Counting the bound states of a Hulthén potential with exponential terms

(a) A particle in three dimensions has H = −∇² + V with V = −1/(e^r − 1) + e^(−r) − 6e^(−2r) (ħ²/2m = 1). How many levels E₀ < E₁ < … lie below the continuum among s states? Also enclose the highest of them.
(b) As in (a), with V = −1/(e^r − 1) + e^(−r) − 10e^(−2r).

Bounds are rounded outwards (lower ones down, upper ones up). Gaps and percentages come from the rounded numbers as printed.

(a) All levels below are those among s states. On u = rψ, with u(0) = 0, H acts as −u″ + Vu. Put z = 1 − e^(−r) ∈ (0, 1), so that z′ = 1 − z and V = −1/z − 4 + 11z − 6z². The continuum starts at 0, which is also the min–max value of any level that doesn't exist.

The Hulthén potential V₀ = −3/z has levels eₙ = −(3 + (n + 1)²)²/(2n + 2)² while (n + 1)² < 3, and a continuum from −3. Since
  z(V − V₀ − 3) = 2 − 7z + 11z² − 6z³ = (1 − z)[6(z − 5/12)² + 23/24] ≥ 0
min–max gives E₁ ≥ −3 + 3 = 0. So there is at most one level among s states.

The state u = z e^(−ar) has ⟨zⁿ⁺¹⟩/⟨zⁿ⟩ = (n + 3)/(2a + n + 3), and kinetic energy a(a + 1). So ⟨H⟩ = a(a + 1) − a − 1 − 4 + 33/(2a + 3) − 36/((a + 2)(2a + 3)), which has a minimum near a = 0.431, and a = 2/5 gives E₀ ≤ 14/25 − 7/5 − 4 + 165/19 − 75/19 = −49/475 < −0.103. That is below 0, so the count among s states is exactly one.

For real W(r), integrating ‖u′ + Wu‖² by parts gives H = A†A + U, with A = d/dr + W and U = V + W′ − W² (it is enough to treat u that vanish near r = 0). As A†A ≥ 0, E₀ ≥ inf U, and a number lies under U if the difference can be written with no negative term. With W = a/z + bz + kz², U = −(a² + a)/z² + (a − 1)/z − 2ab + b − 4 + (−2ak − b + 2k + 11)z − (b² + 2k + 6)z² − 2bkz³ − k²z⁴, and inf U is largest near a = −0.751, b = 3.39 and k = −2.28. For W = −3/(4z) + 27z/8 − 9z²/4,
  W′ = 3/(4z²) − 3/(4z) + 27/8 − 63z/8 + 9z²/2 and W² = 9/(16z²) − 81/16 + 27z/8 + 729z²/64 − 243z³/16 + 81z⁴/16
  U = 3/(16z²) − 7/(4z) + 71/16 − z/4 − 825z²/64 + 243z³/16 − 81z⁴/16
  z²(U + 9/40) = 3/16 − 7z/4 + 373z²/80 − z³/4 − 825z⁴/64 + 243z⁵/16 − 81z⁶/16 = (z − 1/4)²[(z − 3/4)²[(81/16)z(1 − z) + 281/128] + 2(z − 119/128)² + 233/221184] + (3481/552960)(z − 35/59)² ≥ 0
so E₀ ≥ −9/40 = −0.225.

So −0.225 ≤ E₀ ≤ −0.103, a gap of 114% of its binding energy. Numerically (uncertified) E₀ ≈ −0.1073. On the same scale the lower bound misses it by 110%, and the upper by 4.0%.

(b) Put z = 1 − e^(−r) ∈ (0, 1), so that z′ = 1 − z and V = −1/z − 8 + 19z − 10z².

The Hulthén potential V₀ = −4/z has levels eₙ = −(4 + (n + 1)²)²/(2n + 2)² while (n + 1)² < 4, and a continuum from −4. Since
  z(V − V₀ − 4) = 3 − 12z + 19z² − 10z³ = (1 − z)[10(z − 9/20)² + 39/40] ≥ 0
min–max gives E₁ ≥ −4 + 4 = 0. So there is at most one level among s states.

Take u = (1 + z/2)φ with φ = z e^(−r), so that u′/φ = 1/z − 1 − 3z/2. Averaging over the normalized φ², ⟨zⁿ⁺¹⟩/⟨zⁿ⟩ = (n + 3)/(n + 5), so ⟨1/z²⟩ = 6, ⟨1/z⟩ = 2, ⟨z⟩ = 3/5, ⟨z²⟩ = 2/5, ⟨z³⟩ = 2/7 and ⟨z⁴⟩ = 3/14. Then
  norm = ⟨1 + z + z²/4⟩ = 1 + 3/5 + 1/10 = 17/10
  kinetic = ⟨1/z² − 2/z − 2 + 3z + 9z²/4⟩ = 6 − 4 − 2 + 9/5 + 9/10 = 27/10
  potential = ⟨−1/z − 9 + 43z/4 + 7z² − 21z³/4 − 5z⁴/2⟩ = −2 − 9 + 129/20 + 14/5 − 3/2 − 15/28 = −53/14
and E₀ ≤ (27/10 − 53/14)/(17/10) = −76/119 < −0.6386. That is below 0, so the count among s states is exactly one.

With W = a/z + b, U = −(a² + a)/z² + (−2ab + a − 1)/z − b² − 8 + 19z − 10z², and inf U is largest near a = −1.00 and b = 2.01. For W = 23/12 − 1/z,
  W′ = 1/z² − 1/z and W² = 1/z² − 23/(6z) + 529/144
  U = 11/(6z) − 1681/144 + 19z − 10z²
  z(U + 91/80) = 11/6 − 3793z/360 + 19z² − 10z³ = (z − 5/12)²(264/25 − 10z) + 8z²/75 ≥ 0
so E₀ ≥ −91/80 = −1.1375.

So −1.1375 ≤ E₀ ≤ −0.6386, a gap of 78% of its binding energy. Numerically (uncertified) E₀ ≈ −0.64313. On the same scale the lower bound misses it by 77%, and the upper by 0.70%.